A two-electron GaSb quantum dot in a magnetic field

Two electrons move in a continuous plane with ħω₀ = 10 meV of parabolic confinement and a perpendicular field of 2 T. GaSb is modelled by one band with m* = 0.041, dielectric constant 15.7 and |g*| = 9, taking 1 hartree = 27211.4 meV and μ_B = 0.057884 meV/T as exact. Is the ground state a singlet or a triplet?

Bounds on ε, on energies and on the fields at which levels change order are rounded outwards (lower ones down, upper ones up). Percentages come from the printed bounds.

In meV, ½ħω_c = 0.057884 × 2/0.041 = 2.8236, ħω = √(10² + 2.8236²) = 10.391, and the effective hartree is 27211.4 × 0.041/15.7² = 4.5262. So the relative motion is p² + r²/4 + λ/r with λ = √(4.5262/10.391) = 0.65999. If λ/r raises its lowest level of angular momentum m by ε, the energy is 10.391(2 + m + ε) − 2.8236m, less 9 × 0.057884 × 2 = 1.042 for the triplets of odd m. Only m ≥ 0 can win.

In the free state, Bazley gives ε ≥ min(λ/⟨r⟩, 2), and first order ε ≤ λ⟨r⟩/(2m + 1). The tangent 1/r ≥ 3/2a − r²/2a³ leaves an oscillator.
m | ⟨r⟩ | Bazley | a | tangent | first order
0 | √(π/2) | 0.526 | 1.6 | 0.6187 + 1(√0.6777 − 1), so 0.441 | 0.828
1 | (3/2)√(π/2) | 0.351 | 2.1 | 0.4714 + 2(√0.8575 − 1), so 0.323 | 0.414
2 | (15/8)√(π/2) | 0.280 | 2.5 | 0.3960 + 3(√0.9155 − 1), so 0.266 | 0.311

Now let f be that state times n powers of r. Rayleigh–Ritz gives upper bounds, and the inner projection λ/r ≥ λ|g⟩⟨g|r|g⟩⁻¹⟨g|, on the functions g = (free Hamiltonian − energy)f, gives lower ones.
m | at λ = 0 | simple bounds | n = 8
0 | 20.782 | [26.247, 29.386] | [28.11036, 28.11037]
1 | 27.307 | [30.954, 31.610] | [31.46473, 31.46474]
2 | 35.917 | [38.826, 39.149] | [39.09084, 39.09085]
The tangent at a = 2.9 puts m = 3 above 44.849 even with the Zeeman term, and rises by about 7.3 for each further m. So the ground state is the m = 0 singlet, with the m = 1 triplet 3.35436 to 3.35438 meV higher. The simple bounds already decide among the listed m.

The first five m have these energies at other fields, where a higher m may lie lower.
B (T) | ħω | λ | m = 0 | m = 1 | m = 2 | m = 3 | m = 4
0 | √(100 + 0²) = 10.00 | 0.6728 | [27.170, 27.171] | [34.075, 34.076] | [43.112, 43.113] | [52.610, 52.611] | [62.290, 62.291]
0.5 | √(100 + 0.70590²) = 10.025 | 0.6719 | [27.229, 27.230] | [33.189, 33.190] | [41.804, 41.805] | [50.359, 50.360] | [59.619, 59.620]
1 | √(100 + 1.4118²) = 10.099 | 0.6695 | [27.408, 27.409] | [32.461, 32.462] | [40.701, 40.702] | [48.362, 48.363] | [57.250, 57.251]
3 | √(100 + 4.235²) = 10.86 | 0.6456 | [29.234, 29.235] | [31.034, 31.035] | [38.215, 38.216] | [42.752, 42.753] | [50.606, 50.607]
4 | √(100 + 5.6472²) = 11.484 | 0.6278 | [30.725, 30.726] | [31.099, 31.100] | [37.982, 37.983] | [41.195, 41.196] | [48.773, 48.774]
6 | √(100 + 8.4708²) = 13.106 | 0.5877 | [34.568, 34.569] | [32.405, 32.406] | [39.051, 39.052] | [39.981, 39.982] | [47.374, 47.375]

These selected pairs of levels provably change order:
m | n | between (T) | width/upper end | time
0 and 1 | 2 | 4.257 and 4.316 | 1.4% | 0.36 s
0 and 1 | 3 | 4.2754 and 4.2789 | 0.082% | 0.34 s
0 and 1 | 4 | 4.27631 and 4.27659 | 0.0065% | 0.32 s
0 and 1 | 6 | 4.27637 and 4.27638 | 0.00023% | 0.28 s
1 and 3 | 8 | 24.21702 and 24.21703 | 4.1×10⁻⁵% | 0.31 s